BeB⁸⁺ at a bond length of 0.6, lowest π state: finding a lower bound with a short, complete proof

An electron moves around two fixed nuclei on the z axis: A, of charge 5, at z = −0.3, and B, of charge 4, at z = 0.3. The boron nucleus is A, not B. The electron's distances are a from A and b from B. E is the lowest level with angular momentum 1 about the z axis. In atomic units, without the constant Coulomb energy between A and B,
  H = −∇²/2 + V, with V = −5/a − 4/b.
A large variational calculation gives a computed E, which guides the searches but is not used in the proofs. The task is to prove a lower bound without a basis set, and to find an upper bound.

Use the prolate spheroidal coordinates λ = 5(a + b)/3 and μ = 5(a − b)/3, and let p = λ² − μ², so that λ ≥ 1, −1 ≤ μ ≤ 1 and V = 10μ/(3p) − 30λ/p. The lowest state is unique and has no nodes beyond those that its symmetry forces, so it is χ times a function of λ and μ, where χ = x + iy. As ∇²χ = 0, ∇²(χf) = χΔf, where Δf = ∇²f + 2∇χ·∇f/χ. Then
  |∇λ|² = 100(λ² − 1)/(9p), |∇μ|² = 100(1 − μ²)/(9p), ∇λ·∇μ = 0, Δλ = 400λ/(9p), Δμ = −400μ/(9p).

The local energy of φ = χ exp(−S) is
  W = Hφ/φ = V + ΔS/2 − |∇S|²/2.
For any state ψ of this form, integration by parts gives ⟨ψ|H − W|ψ⟩ = ∫|∇ψ − ψ∇φ/φ|²/2 ≥ 0, so E ≥ inf W (Barta's inequality). Here S must be finite inside the region. It may have cusps, but no kink across a surface, which would add a delta function to W. To be checked by hand, the proof must be short, so allow at most 25 terms in the numerator of W minus a constant, as one fraction in λ and μ. Limits are for ε → 0⁺. Proved bounds are rounded outwards, the window comes from the printed bounds, and its percentage is rounded up.

A beam search adds simple terms to S one at a time, within that limit, with constants sized from the variational calculation. At each step it keeps up to three forms of S, judged by their gap to the computed E and the length of the numerator, and in all it tries about 45. The steps below retrace the start of the winning form, and show in hindsight that all but the last fall short of the final bound. Each new term is compared with others that are picked afterwards, from those that do clearly worse, or from the best few of those that are too long for the search.

Start with S = αλ + βμ, for which
  W = −50α²(λ² − 1)/(9p) − 50β²(1 − μ²)/(9p) + 10(20α − 27)λ/(9p) + 10(3 − 20β)μ/(9p).
A search over simple configurations finds a few that bound inf W from above.
  At λ = 1 + ε, μ = −1 (at A), εW tends to C₁ = 100α/9 + 100β/9 − 50/3, which must not be negative.
  At λ = 1, μ = 1 − ε (at B), εW tends to C₂ = 100α/9 − 100β/9 − 40/3, which must not be negative.
  At λ = 3, μ = 1 (on the axis, 0.60 from B), W is W₁ = −50α²/9 + 25α/3 − 25β/9 − 65/6.
So inf W ≤ W₁ + C₁/2 + C₂/4 = −50α²/9 + 50α/3 − 45/2 = −10 − 25(2α − 3)²/18. Whatever the coefficients, that is at most −10.

Some candidates for a term γf, with all the coefficients optimized (computed):
  f | terms in the numerator | best γ | inf W
  μ⁴/λ² | 15 | −0.43 | −8.88
  μ²/λ | 13 | −0.34 | −8.67
  ln(3 − μ) | 11 | 3.2 | −8.31
The winning form has f = ln(3 − μ), for which Δf = (400μ/(3 − μ) − 100(1 − μ²)/(3 − μ)²)/(9p), so that S = αλ + βμ + γ ln(3 − μ) and
  W = −50α²(λ² − 1)/(9p) + 10(20α − 27)λ/(9p) + 10(3 − 20β)μ/(9p) + 200γμ/(9p(3 − μ)) − 50γ(1 − μ²)/(9p(3 − μ)²) − 50(1 − μ²)(β − γ/(3 − μ))²/(9p).
A search over simple configurations finds a few that bound inf W from above.
  At λ = 2, μ = 1/3 (0.50 from B), W is W₁ = −30α²/7 − 80β²/63 + 20βγ/21 − 5γ²/28 + 80α/7 − 40β/21 + 15γ/28 − 106/7.
  At λ = 2, μ = 0 (in the midplane), W is W₂ = −25α²/6 − 25β²/18 + 25βγ/27 − 25γ²/162 + 100α/9 − 25γ/162 − 15.
  At λ = 3, μ = −1 (on the axis, 0.60 from A), W is W₃ = −50α²/9 + 25α/3 + 25β/9 − 25γ/36 − 35/3.
So inf W ≤ W₁/2 + W₂/6 + W₃/3 = −3545α²/756 − 655β²/756 + 715βγ/1134 − 1565γ²/13608 + 1955α/189 − 5β/189 + 145γ/13608 − 1759/126, which is concave. Whatever the coefficients, that is at most −8.25.

Some candidates for a term δf, with all the coefficients optimized (computed):
  f | terms in the numerator | best δ | inf W
  ln(λ) | 17 | −0.11 | −8.213
  μ⁵ | 19 | 0.026 | −8.274
  μ²/(0.1 + μ²) | 35 | −0.0012 | −8.306
  λ² | 17 | no gain (meaning under about 1% of what is left to gain)
  μ²/λ | 28 | −0.041 | −8.310
The winning form has f = ln(λ), for which Δf = 100(1/λ² + 3)/(9p), so that S = αλ + βμ + γ ln(3 − μ) + δ ln(λ).
The winning form has one more term, μ⁵, which raises inf W to about −8.173 (computed). But no short proof is found beyond this step, so stop here.
This step's optimum has α ≈ 1.19, β ≈ 1.21, γ ≈ 3.15 and δ ≈ −0.106. To leave room to round the coefficients, aim for E ≥ −8.23.

Round the coefficients to fractions one at a time, optimizing the rest again. Repeat with larger denominators, and keep the shortest proof found. With S = 1.186λ + 1.17μ + 3 ln(3 − μ) − 0.104 ln(λ),
  p(V + 8.23) = 823λ²/100 − 30λ + 10μ/3 − 823μ²/100
  pΔS/2 = −26/(45λ²) − 26/15 + 1186λ/45 − 26μ + 200μ/(3(3 − μ)) − 50(1 − μ²)/(3(3 − μ)²)
  p|∇S|²/2 = 50(593/500 − 13/(125λ))²(λ² − 1)/9 + 50(1 − μ²)(1.17 − 3/(3 − μ))²/9
The variables separate, as p(W + 8.23) = F + G with
  F = −2912/(5625λ²) − 7709/(5625λ) + 6021/1000 − 12791λ/5625 + 18701λ²/45000
  G = −68μ/3 − 823μ²/100 + 200μ/(3(3 − μ)) − 50(1 − μ²)/(3(3 − μ)²) − 50(1 − μ²)(1.17 − 3/(3 − μ))²/9
Numerically, F is lowest near λ = 1.00, at 2.274, and G near μ = 0.31, at −2.232. As p > 0, it is enough to prove F ≥ 2.25 and G ≥ −2.25.
Clearing the denominators of F,
  N = 45000λ²(F − 2.25) = −23296 − 61672λ + 169695λ² − 102328λ³ + 18701λ⁴
Put λ = 1 + w, with w ≥ 0. Then
  N = 1100 + 45538w − 25083w² − 27524w³ + 18701w⁴
Rounding each coefficient down gives N ≥ 100Q, where
  Q = 11 + 455w − 251w² − 276w³ + 187w⁴
    Its terms come closest to cancelling near w = 1.4, so try simple squares, including some that are small there, and choose among them by linear programming:
    = 50w(3 − 2w)² + 7w²(7 − 5w)² + 11 + 5w + 6w² + 14w³ + 12w⁴
Clearing the denominators of G,
  M = 600(3 − μ)²(2.25 + G) = 1283 − 6522μ + 4812μ² + 12050μ³ − 375μ⁴
Put μ = 1 − 2v, with 0 ≤ v ≤ 1. Then
  M = 11248 − 75504v + 154848v² − 84400v³ − 6000v⁴ = 180(1 − v)(6 − 17v)² + 16(1 − 3v)²(1 − v)(295 + 42v) + 48 + 64v + 12v² + 20v³ + 48v⁴
In the final forms, every term is a product of squares and of factors that are nonnegative in the allowed ranges, so W ≥ −8.23 everywhere, and E ≥ −8.23.

For an upper bound, try ψ = χP exp(−S), with S = αλ and P a polynomial. With the parameters optimized (computed), a constant polynomial gives −8.054.
For one more term in it, 10 candidates are tried. The best, and a few of those that do clearly worse, would give:
  μ: −8.079
  λ: −8.056
  λμ: −8.073
  μ³: −8.065
  λ²μ²: −8.059
Keep μ.
The other nine are tried for the next term, and are listed in the same way:
  λ²: −8.081
  λ: −8.080
  λ²μ²: −8.085
  λ³: −8.080
  μ²: −8.094
Keep μ².

Take S = 9λ/8 and P = 6 − μ + μ². By the variational principle E ≤ ⟨WP² + |∇P|²/2⟩/⟨P²⟩, where ⟨X⟩ is the mean of X with weight |χ|² exp(−2S). Here
  W = V + ΔS/2 − |∇S|²/2 = 5(135 − 96λ + 64μ − 135λ²)/(96p)
  P² = 36 − 12μ + 13μ² − 2μ³ + μ⁴
  |∇P|²/2 = 50(1 − 4μ + 3μ² + 4μ³ − 4μ⁴)/(9p)
The volume element times |χ|² is proportional to (1 − μ²)(λ² − 1)(λ² − μ²), with μ from −1 to 1 and λ from 1 to ∞. Every integrand is then a polynomial times exp(−kλ), and the integrals Aₙ of λⁿ exp(−kλ) obey Aₙ = A₀ + nAₙ₋₁/k.
With the exact means, ⟨P²⟩ ≈ 38.544 and ⟨WP² + |∇P|²/2⟩ ≈ −311.95, which proves E ≤ −8.093.

Together, −8.23 ≤ E ≤ −8.093, a window of 0.137. The continuum for this symmetry starts at 0, so the state is bound, and the window is at most 1.7% of its binding energy.